Exactly solvable pieces for the spin-1/2 Heisenberg model on the dice lattice with the diagonals of its squares, J = (1, 1, 1)

Spins 1/2 sit on the infinite dice lattice with the diagonals of its squares. Its 2D cell has three sites (A, B1, B2), and B1(1,0) is B1 shifted by (1,0) cells. Each cell's twelve bonds form three symmetry classes:
class 1, J₁ = 1: A–B1, A–B1(1,0), A–B1(0,1), A–B2, A–B2(0,1), A–B2(−1,1) (making a connected net)
class 2, J₂ = 1: B1–B2, B1–B2(−1,0), B1–B2(−1,1) (diagonals, making a connected net)
class 3, J₃ = 1: A–A(1,0), A–A(0,1), A–A(1,−1) (diagonals, making a connected net)
H = Σ J Sᵢ·Sⱼ counts each bond once, with ħ = 1. Bound the ground-state energy per site, e.

Decimal bounds are rounded outwards (lower ones down, upper ones up). Gaps and percentages come from the printed numbers.

Let cₖ be the mean of ⟨S·S⟩ over class k. The classes have 2, 1 and 1 bonds per site, so e = 2c₁ + c₂ + c₃. An operator inequality on a small piece, averaged over its symmetry copies, constrains c₁, c₂ and c₃ in any state. Minimizing e under such constraints gives a lower bound. A piece's sites are numbered as listed, and a sum of spins shares its letter with its quantum number.

Single bonds allow −3/4 ≤ c₁, c₂, c₃ ≤ 1/4, so e ≥ −3, with the optimum c = (−3/4, −3/4, −3/4).

Stars.
(a) On the six-arm star {B1, A, B2, A(−1,0), A(0,−1), B2(−1,0), B2(−1,1)}, K = S₂+…+S₇ and T = S₁+K give S₁·K = (1/2)T(T+1) − (1/2)K(K+1) − 3/8, with minimum −2 at (K, T) = (3, 5/2) (next −3/2 at (2, 3/2), then −1 at (1, 1/2)). Its bonds 1–2, 1–4, 1–5 (class 1) and 1–3, 1–6, 1–7 (class 2) give 3c₁ + 3c₂ ≥ −2, which the last optimum's −9/2 violates.
(b) On the twelve-arm star {A, B1, B2, A(1,0), A(−1,0), A(0,1), A(0,−1), B1(1,0), B1(0,1), B2(0,1), A(1,−1), A(−1,1), B2(−1,1)}, K = S₂+…+S₁₃ and T = S₁+K give S₁·K = (1/2)T(T+1) − (1/2)K(K+1) − 3/8, with minimum −7/2 at (K, T) = (6, 11/2) (next −3 at (5, 9/2), then −5/2 at (4, 7/2)). Its six class-1 and six class-3 bonds give 6c₁ + 6c₃ ≥ −7/2, which the last optimum's −9 violates.
By (a) and (b), e = (1/3)(3c₁ + 3c₂) + (1/6)(6c₁ + 6c₃) ≥ −2/3 − 7/12 = −5/4, now at c = (−1/4, −5/12, −1/3).

Simplices.
(c) On the triangle {A, A(1,0), A(0,1)}, T = S₁+S₂+S₃ gives S₁·S₂ + S₁·S₃ + S₂·S₃ = (1/2)T(T+1) − 9/8, with minimum −3/4 at T = 1/2 (next 3/4 at 3/2). Its three bonds of class 3 give 3c₃ ≥ −3/4, which the last optimum's −1 violates.
(d) The triangle {A, B1, B2} has the levels of (c). Its bonds 1–2, 1–3 (class 1) and 2–3 (class 2) give 2c₁ + c₂ ≥ −3/4, which the last optimum's −11/12 violates.
By (c) and (d), e = (1/3)(3c₃) + (2c₁ + c₂) ≥ −1/4 − 3/4 = −1, now at c = (−1/4, −1/4, −1/4).

Complete multipartite pieces.
(e) On the triangular bipyramid {A, B1, A(0,−1), B2, A(−1,0)}, K = S₄+S₅ and T = S₁+S₂+S₃+K give S₁·S₂ + S₁·S₃ + S₁·K + S₂·S₃ + S₂·K + S₃·K = (1/2)T(T+1) − (1/2)K(K+1) − 9/8, with minimum −7/4 at (K, T) = (1, 1/2) (next −3/4 at (0, 1/2), then −1/4 at (1, 3/2)). Its bonds 1–2, 1–4, 2–3, 2–5, 3–4 (class 1), 2–4 (class 2) and 1–3, 1–5, 3–5 (class 3) give 5c₁ + c₂ + 3c₃ ≥ −7/4, which the last optimum's −9/4 violates.
The new optimum also rests on a piece of an earlier kind.
(f) On the three-arm star {B1, B2, B2(−1,0), B2(−1,1)}, K = S₂+S₃+S₄ and T = S₁+K give S₁·K = (1/2)T(T+1) − (1/2)K(K+1) − 3/8, with minimum −5/4 at (K, T) = (3/2, 1) (next −3/4 at (1/2, 0), then 1/4 at (1/2, 1)). Its three bonds of class 2 give 3c₂ ≥ −5/4, which the last optimum's −3/4 satisfies.
By (f), (d) and (e), e = (1/6)(3c₂) + (1/6)(2c₁ + c₂) + (1/3)(5c₁ + c₂ + 3c₃) ≥ −5/24 − 1/8 − 7/12 = −11/12, now at c = (−1/6, −5/12, −1/6).

Pieces with weighted inner bonds.
(g) On the three-triangle windmill {A, A(1,0), A(0,1), A(−1,0), A(−1,1), A(0,−1), A(1,−1)}, K = S₂+S₃, L = S₄+S₅, M = S₆+S₇, N = K+L+M and T = S₁+N give 2S₁·N + S₆·S₇ + S₄·S₅ + S₂·S₃ = T(T+1) − N(N+1) + (1/2)M(M+1) + (1/2)L(L+1) + (1/2)K(K+1) − 3, with minimum −13/4 at (K, L, M, N, T) = (0, 0, 1, 1, 1/2), (0, 1, 1, 2, 3/2) and (1, 1, 1, 3, 5/2) (next −9/4), up to swapping like groups of sites. Its nine bonds of class 3, counted with their weights, give 15c₃ ≥ −13/4, which the last optimum's −5/2 satisfies.
(h) The three-triangle windmill {B1, A, B2(−1,1), B2, A(0,−1), A(−1,0), B2(−1,0)} has the levels of (g). Its bonds 1–2, 1–5, 1–6, 2–3, 4–5, 6–7 (class 1) and 1–3, 1–4, 1–7 (class 2), counted with their weights, give 9c₁ + 6c₂ ≥ −13/4, which the last optimum's −4 violates.
By (e), (g) and (h), e = (1/7)(5c₁ + c₂ + 3c₃) + (4/105)(15c₃) + (1/7)(9c₁ + 6c₂) ≥ −1/4 − 13/105 − 13/28 = −88/105, now at c = (−67/420, −127/420, −13/60).

Trial states give upper bounds.
Put B1 down and A and B2 up, reversing with each step along the second axis. Then 4 of 6, 2 of 3 and 2 of 3 bonds are antiparallel, so c = (−1/12, −1/12, −1/12) and e ≤ −1/3 < −0.3333.
On each antiparallel bond, with i up and j down, now apply exp(−2iθ SˣᵢSʸⱼ), and write s = sin θ, u = cos θ. These gates commute, and a partner of spin S shortens a site's mean spin by u^(2S). Summing 2S over a site's partners gives m = 8 (A) and 4 (B1, B2). With g = uᵐ⁻¹, a gated bond's ⟨S·S⟩ is multiplied by gᵢgⱼ + s(gᵢ + gⱼ), and any other's by u^(2S) for each partner that its ends don't share:
  c₁ = (1/12)u⁴ − (1/6)u¹⁰ − (1/6)su³ − (1/6)su⁷
  c₂ = (1/12)u⁴ − (1/6)u⁶ − (1/3)su³
  c₃ = (1/12)u⁸ − (1/6)u¹⁴ − (1/3)su⁷
At s = 0.23, c ≈ (−0.11928, −0.13751, −0.11026) and e ≤ −0.4863.
Or isolate the braced square {A, B1(0,1), A(0,1), B2(−1,1)} and the bond {B1, B2}, repeated by (1,0) and (1,−2). Rotation-averaged ground states make all other bonds vanish. On {A, B1(0,1), A(0,1), B2(−1,1)}, K = S₃+S₄ and T = S₁+S₂+K give S₁·S₂ + S₁·K + S₂·K = (1/2)T(T+1) − (1/2)K(K+1) − 3/4, with minimum −7/4 at (K, T) = (1, 0). So e ≤ (−7/4 − 3/4)/6 = −5/12 < −0.4166.

Each row keeps the pieces above it, except in the last column. Gaps run from the exact fractions above to the −0.4863 of the gated state, relative to its magnitude.
pieces added | inequalities kept for these pieces (the strongest for each left side) | e ≥ | gap | e ≥ from these and single bonds
single bonds | 6 | −3.0000 | 517% | −3.0000
stars | 13 | −1.2500 | 157% | −1.2500
simplices | 5 | −1.0000 | 106% | −1.0000
complete multipartite pieces | 12 | −0.9167 | 88% | −1.1667
pieces with weighted inner bonds | 160 | −0.8381 | 72% | −0.8413
The last column also rests on:
  2c₁ + 2c₂ ≥ −2, from equal weights on the square {A, B1, B2, B2(−1,1)} (opposite corners first)
  6c₁ + 2c₂ + 3c₃ ≥ −9/4, from weights 2 (1–2) and 1 (1–3, 1–4, 1–5, 1–6, 2–3, 2–4, 2–5, 2–6, 5–6) on the 6-site piece {A, B1, B2, B2(−1,1), A(−1,0), A(0,−1)}
  4c₁ + c₂ + 6c₃ ≥ −9/4, from weights 2 (1–2) and 1 (1–3, 1–4, 1–5, 1–6, 2–3, 2–4, 2–5, 2–6, 5–6) on the 6-site piece {A, A(1,0), A(0,1), A(1,−1), B1(1,0), B2(0,1)}
  for complete multipartite pieces, e = (1/3)c₂ + (1/6)(2c₁ + 2c₂) + (1/3)(5c₁ + c₂ + 3c₃) ≥ −1/4 − 1/3 − 7/12 = −7/6
  for pieces with weighted inner bonds, e = (1/21)(6c₁ + 2c₂ + 3c₃) + (1/7)(4c₁ + c₂ + 6c₃) + (8/63)(9c₁ + 6c₂) ≥ −3/28 − 9/28 − 26/63 = −53/63
Of the inequalities kept in all rows together, 179 aren't printed above, as no bound in the table needs them.

So −0.8381 ≤ e ≤ −0.4863. The gated state leaves slack 0.6853 in (e), 1.5961 in (g) and 1.3514 in (h). Multiplied by 1/7, 4/105 and 1/7, that is 28%, 17% and 55% of the gap of 0.3518. With e ≤ −0.4863, single bonds and the lettered inequalities force −0.500 ≤ c₁ ≤ 0.074; c₂ ≥ −0.417; c₃ ≥ −0.217.